A Schur complement for the Bose–Hubbard model on a star with three arms

The bonds ⟨ij⟩ are 1–2, 1–3, 1–4. N bosons have H = −Σ t(bᵢ†bⱼ + bⱼ†bᵢ) + Σ U nᵢ(nᵢ − 1)/2. Enclose the lowest eigenvalue E₀ for
  (a) N = 4; t = 1; U = 12
  (b) N = 4; t = 1; U = 4

Bounds, including intermediate ones, are rounded outwards (lower ones down, upper ones up). Percentages come from the rounded numbers as printed.

(a) Use the symmetric wavefunction ψ of the N positions, labelled by the sites' occupations. A hop from a site with n bosons then carries a factor n. No off-diagonal element is positive, so by Perron–Frobenius some ground state is nonnegative and has every symmetry. Up to the site permutations (2 3 4) and (2 3), the amplitudes (with their weights) are ψ₁ on 4000 (1), ψ₂ on 3100 (12), ψ₃ on 2200 (18), ψ₄ on 2110 (36), ψ₅ on 1300 (12), ψ₆ on 1210 (72), ψ₇ on 1111 (24), ψ₈ on 0400 (3), ψ₉ on 0310 (24), ψ₁₀ on 0220 (18), ψ₁₁ on 0211 (36). The weight w counts the configurations that share an amplitude, times N!/Π nᵢ!. H is symmetric for the squared norm Σ wψ², and ⟨H⟩ = Σ wψ(Hψ)/Σ wψ². On the amplitudes, H acts as
  (Hψ)₁ = 72ψ₁ − 12ψ₂
  (Hψ)₂ = −ψ₁ + 36ψ₂ − 3ψ₃ − 6ψ₄
  (Hψ)₃ = −2ψ₂ + 24ψ₃ − 2ψ₅ − 4ψ₆
  (Hψ)₄ = −2ψ₂ + 12ψ₄ − 4ψ₆ − 2ψ₇
  (Hψ)₅ = −3ψ₃ + 36ψ₅ − ψ₈ − 2ψ₉
  (Hψ)₆ = −ψ₃ − 2ψ₄ + 12ψ₆ − ψ₉ − ψ₁₀ − ψ₁₁
  (Hψ)₇ = −3ψ₄ − 3ψ₁₁
  (Hψ)₈ = −4ψ₅ + 72ψ₈
  (Hψ)₉ = −ψ₅ − 3ψ₆ + 36ψ₉
  (Hψ)₁₀ = −4ψ₆ + 24ψ₁₀
  (Hψ)₁₁ = −2ψ₆ − 2ψ₇ + 12ψ₁₁

Single out ψ₇, which has the lowest diagonal entry. Call its index a, and write Hₐₖ for the coefficient of ψₖ in (Hψ)ₐ. The block Q of the other amplitudes has no positive off-diagonal element. So for any positive vector u, it exceeds the diagonal matrix of the ratios dₖ = (Qu)ₖ/uₖ by a sum of squares. Eliminating those amplitudes then proves H ≥ E, if E is below every dₖ and Σₖ HₐₖHₖₐ/(dₖ − E) ≤ Hₐₐ − E. With u = (1, …, 1) the ratios are 60, 26, 16, 6, 30, 6, 68, 32, 20, 10, and E = −1.35 passes:
  6/(6 + 1.35) + 6/(10 + 1.35) ≤ 1.3450 ≤ 1.35.

With u = (1, 1, 1, 2, 1, 1, 1, 1, 1, 2) the ratios are 60, 20, 16, 9, 30, 3, 68, 32, 20, 11, and E = −1.1 passes:
  6/(9 + 1.1) + 6/(11 + 1.1) ≤ 1.0900 ≤ 1.1.

For an upper bound, ψ = (0, 1, 0, 5, 0, 1, 30, 0, 0, 0, 5) has Hψ = (−12, 6, −6, −6, 0, −3, −30, 0, −3, −4, −2) and ⟨H⟩ = (72 − 1080 − 216 − 21600 − 360)/(12 + 900 + 72 + 21600 + 900) = −1932/1957 ≤ −0.9872. Second-order perturbation theory, Hₐₐ − Σₖ HₐₖHₖₐ/(Hₖₖ − Hₐₐ), gives −1/2 − 1/2 = −1, within the bounds.

Hence −1.1 ≤ E₀ ≤ −0.9872, a gap of 11% of the trial energy's depth below the best unsymmetrized configuration (at 0). Numerically (uncertified) E₀ ≈ −0.9922, so the lower bound has 96% of the slack.

(b) Now
  (Hψ)₁ = 24ψ₁ − 12ψ₂
  (Hψ)₂ = −ψ₁ + 12ψ₂ − 3ψ₃ − 6ψ₄
  (Hψ)₃ = −2ψ₂ + 8ψ₃ − 2ψ₅ − 4ψ₆
  (Hψ)₄ = −2ψ₂ + 4ψ₄ − 4ψ₆ − 2ψ₇
  (Hψ)₅ = −3ψ₃ + 12ψ₅ − ψ₈ − 2ψ₉
  (Hψ)₆ = −ψ₃ − 2ψ₄ + 4ψ₆ − ψ₉ − ψ₁₀ − ψ₁₁
  (Hψ)₇ = −3ψ₄ − 3ψ₁₁
  (Hψ)₈ = −4ψ₅ + 24ψ₈
  (Hψ)₉ = −ψ₅ − 3ψ₆ + 12ψ₉
  (Hψ)₁₀ = −4ψ₆ + 8ψ₁₀
  (Hψ)₁₁ = −2ψ₆ − 2ψ₇ + 4ψ₁₁

Single out ψ₇. With u = (1, …, 1) the ratios are 12, 2, 0, −2, 6, −2, 20, 8, 4, 2, and E = −4.01 passes:
  6/(−2 + 4.01) + 6/(2 + 4.01) ≤ 3.9835 ≤ 4.01.

With u = (5, 10, 6, 20, 2, 10, 1, 3, 4, 14) the ratios are 0, −23/10, −8/3, 1, −1/2, −27/10, 16, 4/3, −2, 18/7, and E = −2.74 passes:
  6/(1 + 2.74) + 6/(18/7 + 2.74) ≤ 2.7340 ≤ 2.74.

For an upper bound, ψ = (2, 5, 3, 10, 1, 5, 19, 0, 1, 2, 7) has Hψ = (−12, −11, −8, −28, 1, −13, −51, −4, −4, −4, −20) and ⟨H⟩ = (−24 − 660 − 432 − 10080 + 12 − 4680 − 23256 − 96 − 144 − 5040)/(4 + 300 + 162 + 3600 + 12 + 1800 + 8664 + 24 + 72 + 1764) ≤ −2.7069. Second-order perturbation theory gives −3/2 − 3/2 = −3, provably too low.

Hence −2.74 ≤ E₀ ≤ −2.7069, a gap of 1.2% of the trial energy's depth below the best unsymmetrized configuration (at 0). Numerically E₀ ≈ −2.7091, so the lower bound has 93% of the slack.